21 free fermions in a nonomino

· · · A ·
· · B C D
E F G · ·
· H I · ·

A to I are unit squares. Spinless fermions fill the lowest 21 levels λₙ of the continuum −∇² in their union, which has hard walls. Bound each level and the total energy. Which level is sin πx sin πy?

Bounds are rounded outwards (lower ones down, upper ones up). Gaps and percentages come from the printed bounds.

With area 9, the Li–Yau bound on the sum is 2π×21²/9 ≥ 307.8. Cutting the region into rectangles, and freeing each side that isn't entirely wall, lowers every level. A rectangle's levels are π² times the sum of (half-waves/length)² along x and y:

piece | size | hard on | levels/π²
A | 1×1 | left, right, top | 1 + (1/2)² = 5/4; 1 + (3/2)² = 13/4; too high: 2² + (1/2)² = 17/4
B | 1×1 | left, top | (1/2)² + (1/2)² = 1/2; (1/2)² + (3/2)² = 5/2; (3/2)² + (1/2)² = 5/2; too high: (3/2)² + (3/2)² = 9/2
C | 1×1 | bottom | 0 + (1/2)² = 1/4; 1 + (1/2)² = 5/4; 0 + (3/2)² = 9/4; 1 + (3/2)² = 13/4; too high: 2² + (1/2)² = 17/4
D | 1×1 | right, bottom, top | (1/2)² + 1 = 5/4; (3/2)² + 1 = 13/4; too high: (1/2)² + 2² = 17/4
E | 1×1 | left, bottom, top | (1/2)² + 1 = 5/4; (3/2)² + 1 = 13/4; too high: (1/2)² + 2² = 17/4
FGHI | 2×2 | right, bottom | (1/4)² + (1/4)² = 1/8; (1/4)² + (3/4)² = 5/8; (3/4)² + (1/4)² = 5/8; (3/4)² + (3/4)² = 9/8; (1/4)² + (5/4)² = 13/8; (5/4)² + (1/4)² = 13/8; (3/4)² + (5/4)² = 17/8; (5/4)² + (3/4)² = 17/8; (1/4)² + (7/4)² = 25/8; (5/4)² + (5/4)² = 25/8; (7/4)² + (1/4)² = 25/8; too high: (3/4)² + (7/4)² = 29/8

Hard partitions raise every level:

piece | size | levels/π²
A, E | 1×1 | 1 + 1 = 2; 1 + 2² = 5; 2² + 1 = 5; too high: 2² + 2² = 8
BCD | 3×1 | (1/3)² + 1 = 10/9; (2/3)² + 1 = 13/9; 1 + 1 = 2; (4/3)² + 1 = 25/9; (5/3)² + 1 = 34/9; (1/3)² + 2² = 37/9; (2/3)² + 2² = 40/9; 1 + 2² = 5; 2² + 1 = 5; too high: (4/3)² + 2² = 52/9
FGHI | 2×2 | (1/2)² + (1/2)² = 1/2; (1/2)² + 1 = 5/4; 1 + (1/2)² = 5/4; 1 + 1 = 2; (1/2)² + (3/2)² = 5/2; (3/2)² + (1/2)² = 5/2; 1 + (3/2)² = 13/4; (3/2)² + 1 = 13/4; (1/2)² + 2² = 17/4; 2² + (1/2)² = 17/4; (3/2)² + (3/2)² = 9/2; 1 + 2² = 5; 2² + 1 = 5; too high: (3/2)² + 2² = 25/4

Crouzeix–Raviart levels μₙ on triangles of diameter at most h give 1/λₙ ≤ 1/μₙ + (0.1893h)² (Liu). This proves λ₂₅ ≥ 46.2, which lets the Lehmann–Goerisch method turn 24 piecewise polynomial Ritz functions into lower bounds. Level by level, there are four lower bounds and two upper ones:

n | ≥ cut | ≥ enclosing 5×4 box | ≥ Liu | ≥ Lehmann | ≤ Ritz | ≤ partitioned
1 | 1.23 | 1.01 | 4.44 | 4.4713 | 4.4714 | 4.94
2 | 2.46 | 2.19 | 7.63 | 7.7352 | 7.7353 | 10.97
3 | 4.93 | 2.86 | 9.81 | 9.9109 | 9.9111 | 12.34
4 | 6.16 | 4.04 | 10.37 | 10.4576 | 10.4577 | 12.34
5 | 6.16 | 4.16 | 12.86 | 12.9596 | 12.9597 | 14.26
6 | 11.10 | 5.94 | 14.80 | 14.8948 | 14.8949 | 19.74
7 | 12.33 | 6.02 | 15.00 | 15.1025 | 15.1026 | 19.74
8 | 12.33 | 6.93 | 17.76 | 17.9008 | 17.9009 | 19.74
9 | 12.33 | 7.13 | 19.60 | 19.7392 | 19.7393 | 19.74
10 | 12.33 | 8.78 | 22.12 | 22.3569 | 22.3571 | 24.68
11 | 16.03 | 9.10 | 23.04 | 23.3389 | 23.3391 | 24.68
12 | 16.03 | 10.26 | 25.46 | 25.7771 | 25.7773 | 27.42
13 | 20.97 | 10.48 | 28.18 | 28.5629 | 28.5632 | 32.08
14 | 20.97 | 11.44 | 28.53 | 28.8650 | 28.8654 | 32.08
15 | 22.20 | 11.86 | 28.94 | 29.3263 | 29.3266 | 37.29
16 | 24.67 | 12.33 | 33.75 | 34.3541 | 34.3551 | 40.58
17 | 24.67 | 13.42 | 34.02 | 34.5733 | 34.5743 | 41.95
18 | 30.84 | 14.82 | 35.88 | 36.4765 | 36.4780 | 41.95
19 | 30.84 | 15.42 | 38.50 | 39.3594 | 39.3623 | 43.87
20 | 30.84 | 15.81 | 39.41 | 40.1782 | 40.1834 | 44.42
21 | 32.07 | 16.18 | 40.73 | 41.5987 | 41.6035 | 49.35

Below, bracketing sums the cut and partitioned columns, and the finer Liu row and the last row sum theirs. The other rows are separate runs. Rows with a polynomial degree use Lehmann–Goerisch and Ritz, on meshes that are plain or graded towards the re-entrant corners. Liu's totals are compared with the last upper bound.

method | size | total ≥ | total ≤ | gap/upper | time
bracketing | 6 and 4 pieces | 351 | 575 | 39% | –
Liu, h = 0.35 | 396 edges | 413.2 | – | 17% | 70 ms
Liu, h = 0.088 | 6768 edges | 490.8 | – | 1.4% | 1.1 s
degree 2 | 109 functions | no bound, as Ritz value 24 is 50.74 | 534.8 | – | 8 ms
degree 3 | 271 functions | no bound, as Ritz value 24 is 46.39 | 501.3 | – | 10 ms
degree 3, graded | 781 functions | 461 | 500 | 7.8% | 70 ms
degree 5, graded | 3711 functions | 497.939 | 497.959 | 0.0040% | 0.4 s

The function sin πx sin πy vanishes on every grid line, so 2π² = 19.739… is an exact level. Only the enclosure of λ₉ contains it, so it is that level, and simple. It has 9 nodal domains, which is all that Courant's theorem allows.